Is there a complete gap above band 2 of a hexagonal lattice with space group P31c?

An atom in the infinite continuum has H = −∇² + V with

V = [sin x − sin y − sin(x − y)] sin z − 0.8 [sin(2x − y + 2z) − sin(x − 2y − 2z) − sin(x + y − 2z)].

The coordinates are the phases bᵢ·r of the cell's reciprocal basis, so ∇² = ∂x² + ∂x∂y + ∂y² + 0.5∂z², with energies in units of ħ²b₁²/2m. Reciprocal vectors G = (h, j, l) have integer entries, and |G|² = h² + hj + j² + 0.5l². Bound Δ = min E₃(k) − max E₂(k), over the whole Brillouin zone of the primitive cell. Γ is the point k = 0.

Bounds are rounded outwards (lower ones down, upper ones up), and squared distances are rounded up. Percentages and bounds on Δ come from the printed numbers, unless marked “before rounding” or “by slope”.

Term by term V ≥ −(1×3 + 0.8×3) = −5.4, and subdividing the cell proves V ≥ v = −4.39.

Symmetry and time reversal leave 1/12 of the zone, a polyhedron with corners A = (0, 0, 1/2), A′ = (0, 0, −1/2), L = (1/2, 0, 1/2), L′ = (1/2, 0, −1/2), H = (1/3, 1/3, 1/2) and H′ = (1/3, 1/3, −1/2), where |k|² ≤ 11/24. Plane waves up to a cutoff give upper bounds. On the rest H(k) ≥ d(G) = (|G| − |k|max)² − 4.39. If every d exceeds 0.3, subtracting Σ V|G⟩⟨G|V/(d − 0.3) over them (Schur) gives a lower matrix, whose levels below 0.3 are lower bounds at every k. Where a coarse search puts the edges, the two matrices give:

G² up to | waves | least d | E₂ at Γ | E₃ at K = (1/3, 1/3, 0)
2 | 23 | (√3 − 0.677)² − 4.39 ≈ −3.3 | ≤ −0.270, no lower bound | ≤ 0.299, no lower bound
4.5 | 73 | (√5 − 0.677)² − 4.39 ≈ −2.0 | ≤ −0.624, no lower bound | ≤ 0.158, no lower bound
7.5 | 157 | (√8 − 0.677)² − 4.39 ≈ 0.2 | ≤ −0.713, no lower bound | ≤ 0.053, no lower bound
11.5 | 273 | (√12 − 0.677)² − 4.39 ≈ 3.4 | [−0.768, −0.746] | [0.0101, 0.0197]
16 | 443 | (√16.5 − 0.677)² − 4.39 ≈ 7.1 | [−0.7540, −0.7518] | [0.0153, 0.0169]

With 443 waves, the symmetry points and corners show that Δ ≤ 0.017 + 0.754 = 0.771:

k | levels for V = 0 | lower bands, roughly | E₂ | E₃
Γ | 0, 1/2 (×2) | −0.84 | [−0.754, −0.751] | [0.118, 0.120]
A | 1/8 (×2), 9/8 (×14) | −0.80 | [−0.799, −0.796] | [0.179, 0.183]
M = (1/2, 0, 0) | 1/4 (×2), 3/4 (×6) | −0.79 | [−0.772, −0.768] | [0.035, 0.037]
K = (1/3, 1/3, 0) | 1/3 (×3) | −0.78 | [−0.783, −0.778] | [0.015, 0.017]
L | 3/8 (×4) | −0.78 | [−0.784, −0.779] | [0.093, 0.096]
H | 11/24 (×6) | −0.78 | [−0.782, −0.777] | [0.118, 0.120]

In between, use that H(k) − |k|² is affine in k. Cut the domain into eight cells and freeze the two lowest states of each centre. Their top Ritz value is at least E₂ and convex in k, so the corners prove E₂ ≤ −0.548:

corners (worst 6 cells) | top Ritz value there
(1/6, 1/6, 0), L, L′, H′ | −0.709, −0.548, −0.685, −0.666
(1/6, 1/6, 0), L, H, H′ | −0.711, −0.661, −0.686, −0.559
A, A′, (1/4, 0, 0), (1/6, 1/6, 0) | −0.608, −0.608, −0.737, −0.728
(1/4, 0, 0), L, L′, (1/6, 1/6, 0) | −0.737, −0.625, −0.625, −0.727
A, L, H, (1/6, 1/6, 0) | −0.669, −0.717, −0.689, −0.673
(1/6, 1/6, 0), A′, L′, H′ | −0.673, −0.670, −0.717, −0.689

For E₃, cut the domain afresh, and in each cell add to the lower matrix a large multiple of the projector on the centre's two lowest states. That has rank two, so the least eigenvalue μ is still at most E₃. For any point c, μ − |k − c|² is concave in k, so its least value at the corners bounds the whole cell. With rounded entries this gives E₃ ≥ −0.093:

corners (worst 6 cells) | μ there | c | squared distance to c | least difference
(1/4, 0, 0), L, L′, (1/6, 1/6, 0) | 0.102, 0.032, 0.032, 0.084 | (0.5, 0, 0) | 0.063, 0.125, 0.125, 0.084 | −0.093
(1/6, 1/6, 0), L, L′, H′ | 0.073, 0.037, 0.064, 0.092 | (0.44, 0.11, 0.03) | 0.063, 0.120, 0.150, 0.178 | −0.086
(1/6, 1/6, 0), L, H, H′ | 0.069, 0.066, 0.108, 0.084 | (0.42, 0.16, 0.02) | 0.063, 0.135, 0.138, 0.158 | −0.074
A, A′, (1/4, 0, 0), (1/6, 1/6, 0) | 0.075, 0.075, 0.106, 0.082 | (0, 0, 0) | 0.125, 0.125, 0.063, 0.084 | −0.050
A, L, (1/4, 0, 0), (1/6, 1/6, 0) | 0.145, 0.022, 0.111, 0.088 | (0.35, 0.05, 0.36) | 0.153, 0.028, 0.083, 0.091 | −0.008
(1/4, 0, 0), A′, L′, (1/6, 1/6, 0) | 0.111, 0.145, 0.021, 0.088 | (0.35, 0.04, −0.37) | 0.085, 0.147, 0.027, 0.095 | −0.007

Conversely, E₂ ≥ −0.7540 at Γ and E₃ ≤ 0.0169 at K = (1/3, 1/3, 0), so Δ ≤ 0.7709. The slack is the distance to that, as a share of its size. Now bisect the worst cell repeatedly, each half keeping its parent's bound if that is better. Here the corner values and distances aren't rounded. For comparison, the last column uses only that √(E + 4.39) has slope at most 1 in k, with at least as many cells.

cells | max E₂ ≤ | min E₃ ≥ | Δ ≥ | slack | time | Δ ≥, by slope
3 + 3 | −0.360 | −0.226 | 0.134 | 83% | 1.6 s | −3.877
8 + 8 | −0.548 | −0.093 | 0.455 | 41% | 5.2 s | −2.875
40 + 40 | −0.695 | 0.011 | 0.706 | 8.4% | 27 s | −1.179
200 + 200 | −0.743 | 0.015 | 0.758 | 1.7% | 160 s | −0.274
800 + 200 | −0.7513 | 0.0152 | 0.7665 | 0.57% | 220 s | 0.154

So 0.7665 ≤ Δ ≤ 0.7709, and the gap is complete. Before rounding, the cutoff's uncertainty in the two levels behind the upper bound makes up 87% of this interval. The cells that could still hold the edges are too spread out to locate them.

The same proof at other depths gives:

V scaled by | max E₂ | min E₃ | Δ
0.25 | [0.397, 0.428] | [0.313, 0.314] | [−0.115, −0.083]
0.5 | [0.109, 0.125] | [0.252, 0.256] | [0.127, 0.147]
0.75 | [−0.282, −0.272] | [0.154, 0.158] | [0.426, 0.440]
1 | [−0.7540, −0.7513] | [0.0152, 0.0169] | [0.7665, 0.7709]

The gap opens between 0.25 and 0.5 times this depth.